An electron around a charged core in a ring with a magnetic field: local-energy bounds

In effective atomic units, H = ½(−i∇ + A)² − 1/r acts in the 2D continuum region 3 < r < 6, with ψ = 0 on both walls. The vector potential A_φ = 0.05r describes a uniform field B = 0.1. States go as e^(imφ). Bound E, the lowest level with m = −2, from both sides. Levels are counted within that sector.

Bounds, including intermediate ones, are rounded outwards (lower ones down, upper ones up). Gaps and shortfalls come from the printed numbers.

Here ½(m/r + A_φ)² = 2/r² − 0.1 + 0.00125r². Since −1/r − 0.1 + 0.00125r² ≥ −0.423, and the lowest level without it is at least 0.6448, E ≥ 0.2218. The terms −0.1 + 0.00125r² are at least −0.0889. Removing the walls at r = 3 and 6 lowers every level, to the Coulomb level n = 2 + 1/2 = 5/2, so E ≥ −1²/(2·2.5²) − 0.0889 = −0.1689. A share 0.35 of the kinetic energy holds −1/r above its level n = 5/2, −0.08/0.35. The other 0.65 sees the empty cavity, whose lowest level exceeds 0.6448, so E ≥ 0.65·0.6448 − 0.08/0.35 − 0.0889 ≥ 0.1016.

Put r = 3 + 3x and write the radial function as f(x). On 0 < x < 1,
  Hf = [−(400 + 800x + 400x²)f″ − (400 + 400x)f′ − (1439 + 3516x + 234x² − 324x³ − 81x⁴)f]/(7200 + 14400x + 7200x²).
The boundary conditions are f(0) = 0 and f(1) = 0. If f > 0 inside, E lies between the extremes of the local energy e = Hf/f (Barta). For e to stay finite, f needs f″(0) = −f′(0) and f″(1) = −½f′(1).

For f = a₀ + a₁x + a₂x² + a₃x³ + a₄x⁴ that means a₀ = 0, a₁ + 2a₂ = 0, a₀ + a₁ + a₂ + a₃ + a₄ = 0 and a₁ + 6a₂ + 15a₃ + 28a₄ = 0, so f = 26x − 13x² − 32x³ + 19x⁴ = x(1 − x)(26 + 13x − 19x²). Then e = (20062 + 36359x + 32383x² + 24062x³ + 3588x⁴ − 1701x⁵ − 513x⁶)/(62400 + 156000x + 79200x² − 60000x³ − 45600x⁴), which is least near x = 0.22 and greatest at x = 1, so 0.299 ≤ E ≤ 0.595.

Degree 5 allows:
  f = x(1 − x)(6 + 3x − 7x² + 2x³) = 6x − 3x² − 10x³ + 9x⁴ − 2x⁵,
  f′ = 6 − 6x − 30x² + 36x³ − 10x⁴,
  f″ = −6 − 60x + 108x² − 40x³,
  (7200 + 14400x + 7200x²)·Hf = 20166x + 4821x² − 25266x³ + 3255x⁴ − 6912x⁵ + 1443x⁶ + 2574x⁷ + 81x⁸ − 162x⁹,
  e = (6722 + 8329x − 93x² + 992x³ − 1312x⁴ − 831x⁵ + 27x⁶ + 54x⁷)/(14400 + 36000x + 12000x² − 21600x³ − 7200x⁴ + 4800x⁵).
Expand both polynomials in x^j(1 − x)^(7 − j):
j | numerator | denominator | ratio
0 | 6722 | 14400 | 0.467
1 | 55383 | 136800 | 0.405
2 | 191043 | 530400 | 0.360
3 | 360732 | 1082400 | 0.333
4 | 403576 | 1250400 | 0.323
5 | 266352 | 816000 | 0.326
6 | 94960 | 278400 | 0.341
7 | 13888 | 38400 | 0.362
The denominators are positive, so f has no other zero and e is a weighted mean of the ratios. Rows 4 and 0, rounded outwards, prove 0.322 ≤ E ≤ 0.467.

Degree 7 does better:
  f = x(1 − x)(58 + 29x − 47x² − 21x³ + 27x⁴ − 6x⁵) = 58x − 29x² − 76x³ + 26x⁴ + 48x⁵ − 33x⁶ + 6x⁷,
  f′ = 58 − 58x − 228x² + 104x³ + 240x⁴ − 198x⁵ + 42x⁶,
  f″ = −58 − 456x + 312x² + 960x³ − 990x⁴ + 252x⁵,
  (7200 + 14400x + 7200x²)·Hf = 145338x + 215403x² − 203844x³ − 379020x⁴ + 142998x⁵ + 102462x⁶ − 19170x⁷ + 4284x⁸ − 8208x⁹ − 729x¹⁰ + 486x¹¹,
  e = (48446 + 120247x + 52299x² − 74041x³ − 26375x⁴ + 7779x⁵ + 1389x⁶ + 2817x⁷ + 81x⁸ − 162x⁹)/(139200 + 348000x + 165600x² − 206400x³ − 148800x⁴ + 64800x⁵ + 36000x⁶ − 14400x⁷).
Expand both polynomials in x^j(1 − x)^(9 − j):
j | numerator | denominator | ratio
0 | 48446 | 139200 | 0.34803
1 | 556261 | 1600800 | 0.34749
2 | 2758331 | 7960800 | 0.34649
3 | 7728432 | 22389600 | 0.34518
4 | 13465686 | 39117600 | 0.34424
5 | 15117240 | 43920000 | 0.34420
6 | 10921696 | 31656000 | 0.34501
7 | 4888544 | 14131200 | 0.34594
8 | 1228960 | 3552000 | 0.34599
9 | 132480 | 384000 | 0.34500
Rows 5 and 0, rounded outwards, prove 0.34419 ≤ E ≤ 0.34804.

The next level in the sector is Δ ≈ 1.65 higher. Polynomials fitted to flatten e about a numerical solution's energy, checked exactly, give:
degree | lower | upper | gap/Δ | seconds
6 | 0.336 | 0.355 | 0.012 | 0.009
8 | 0.34515 | 0.34534 | 1.2e-4 | 0.01
10 | 0.3452383 | 0.3452466 | 5.0e-6 | 0.02
12 | 0.34524224 | 0.34524252 | 1.7e-7 | 0.02

At E ≈ 0.3452 the eigenfunction's series begins x − 0.5x² − 1.30x³ + 0.435x⁴ + 0.806x⁵, and f/58 begins x − 0.5x² − 1.31x³ + 0.448x⁴ + 0.828x⁵. The printed f of degree 7 has ⟨r⟩ ≈ 4.493, against 4.494 for the eigenfunction (both uncertified). Its bounds are 0.0023 Δ apart, while its mean energy is only 4.0e-8 Δ above E (from unrounded values). The comparison bounds fall short of the best upper bound by 0.075 Δ (potential's minimum), 0.31 Δ (free atom) and 0.15 Δ (shared kinetic energy).

Local-energy bounds on the same level with ∂ψ/∂r = −σψ at r = 6:
σ | lower | upper
0 | −0.0819 | −0.0818
0.2 | −0.0181 | −0.0180
2 | 0.2070 | 0.2071
∞ (ψ = 0) | 0.3452 | 0.3453
The level crosses zero between σ = 0.2 and 2.